Free energy of the hard-core lattice gas on the honeycomb lattice

The infinite honeycomb lattice has sites A and B in each cell (x,y). The bonds are A–B, A–B(−1,0), A–B(0,−1) and their translates, where a bare letter means cell 0. Each site holds n = 0 or 1 particles. The Boltzmann weight has a factor (1 − nᵢnⱼ) for each bond and 3^nᵢ for each site. Z sums these weights on a box of N sites with free boundaries. Bound p = lim (ln Z)/N, which is −βf per site.

Bounds are rounded outwards (lower ones down, upper ones up). Gaps and percentages come from the printed numbers.

Give the states 0, 1 independent probabilities (1, 0) on A; (1/4, 3/4) on B, which breaks no exclusion. By Gibbs–Bogoliubov, p is at least any state's entropy plus its mean log weight, here 0.2812 + (3/8) ln 3, so p ≥ 0.6931.

Order the sites by y, then x, then letter, and write the weight as a product of one factor W per site, which depends on that site and on a few earlier ones, its shield. Summing over the last site turns its W into a number R(shield), and so on backwards, so each site multiplies Z by between min R and max R. Moving a positive factor from some sites in one W to their translates in another leaves p unchanged, and can make R more even. Each site is numbered 0, and its shield 1, 2, … is the first k of its list, but always includes those before the semicolon, with which it interacts.
A: B(−1,0), B(0,−1); B(1,−1), B(2,−1), B(3,−1), B(−2,0), B(4,−1), B(−3,0), B(5,−1), B(−4,0), B(6,−1)
B: A; B(1,−1), B(−1,0), B(2,−1), B(3,−1), B(−2,0), B(4,−1), B(−3,0), B(5,−1), B(−4,0), B(6,−1)
States that break an exclusion within the shield cannot occur, and are left out.

With nothing moved, only the sites that interact with site 0 matter.
A: W = (1 − n₀n₁)(1 − n₀n₂) · 3^n₀, so R(00) = 1 + 3 = 4, R(01) = R(10) = R(11) = 1.
B: W = (1 − n₀n₁) · 3^n₀, so R(0) = 1 + 3 = 4, R(1) = 1.
Hence 1 × 1 ≤ e^(2p) ≤ 4 × 4, and 0.000 ≤ p ≤ 1.387.

At k = 1, move factors from 1 of A to 0 of B; 2 of A to 0 of B and 1 of B to 0 of A.
A: W = (1 − n₀n₁)(1 − n₀n₂) · 3^n₀ · (3/2)^(n₁ + n₂) · (3/7)^n₀, so R(00) = 1 + 9/7 = 16/7, R(01) = R(10) = 3/2, R(11) = 9/4.
B: W = (1 − n₀n₁) · 3^n₀ · (2/3)^(2n₀) · (7/3)^n₁, and R = 1 + 4/3 = 7/3 always.
Hence 3/2 × 7/3 ≤ e^(2p) ≤ 16/7 × 7/3, and 0.626 ≤ p ≤ 0.837.

At k = 2, move factors from 1 of A to 0 of B; 2 of A to 0 of B; 1 of B to 0 of A; 2 of B to 0 of B and 1,2 of A to 0,2 of B.
A: W = (1 − n₀n₁)(1 − n₀n₂) · 3^n₀ · (5/2)^(n₁ − n₁n₂ + n₂) · (1/2)^n₀, and R = 1 + 3/2 = 5/2 always.
B: W = (1 − n₀n₁) · 3^n₀ · (2/5)^(2n₀ − n₀n₂) · 2^n₁ · (5/4)^(n₀ − n₂), so R(00) = R(11) = 1 + 3/5 = 8/5, R(01) = R(10) = 4/5 + 6/5 = 2.
Hence 5/2 × 8/5 ≤ e^(2p) ≤ 5/2 × 2, and 0.693 ≤ p ≤ 0.805.

Next, arbitrary moved factors are optimized for each side separately, the lower one by a local search. The upper bound is then the Markov entropy decomposition, which replaces the entropy per site by that of a site given its shield. Gaps are relative to Δ ≈ 0.749, the midpoint of the best bounds.
k | shield states | p ≥ | p ≤ | gap/Δ | time
1 | 6 | 0.693 | 0.835 | 19% | 0.1 s
2 | 8 | 0.725 | 0.768 | 5.7% | 0.1 s
3 | 14 | 0.740 | 0.768 | 3.7% | 0.1 s
4 | 28 | 0.7445 | 0.7546 | 1.3% | 0.1 s
5 | 56 | 0.7457 | 0.7538 | 1.1% | 0.2 s
7 | 224 | 0.7478 | 0.7504 | 0.35% | 0.3 s
9 | 896 | 0.74856 | 0.74938 | 0.11% | 2 s
11 | 3,584 | 0.74878 | 0.74909 | 0.041% | 51 s

Adding B(1,−1) for B at k = 2 divides the gap by 3.3, while adding B(3,−1) for A and B(3,−1) for B at k = 5 removes 20% of it. The table's lower bounds first beat the product state's at k = 2. The Bethe approximation, 0.7435, lies 0.70% of Δ below the best lower bound. At k = 7, the upper bound is 1.387 with nothing moved, 0.8342 with one-site factors, 0.7619 with pairs, 0.7515 with triples and 0.7504 with four-site factors, as with all factors.

The local distribution that attains the k = 11 upper bound has, uncertified, ⟨nᵢ⟩ = 0.327, against 0.375 in the product state. With the weight 3^(nᵢ) changed to w^(nᵢ), w = 20/7 gives p ≤ 0.73321 and w = 63/20 gives p ≤ 0.76514. As p is convex in ln w, with slope ⟨nᵢ⟩, chords to p ≥ 0.74878 prove 0.319 ≤ ⟨nᵢ⟩ ≤ 0.336, averaged over sites. For the entropy s = p − ⟨nᵢ⟩ ln(3) that means 0.379 ≤ s ≤ 0.399, out of ln 2 = 0.693.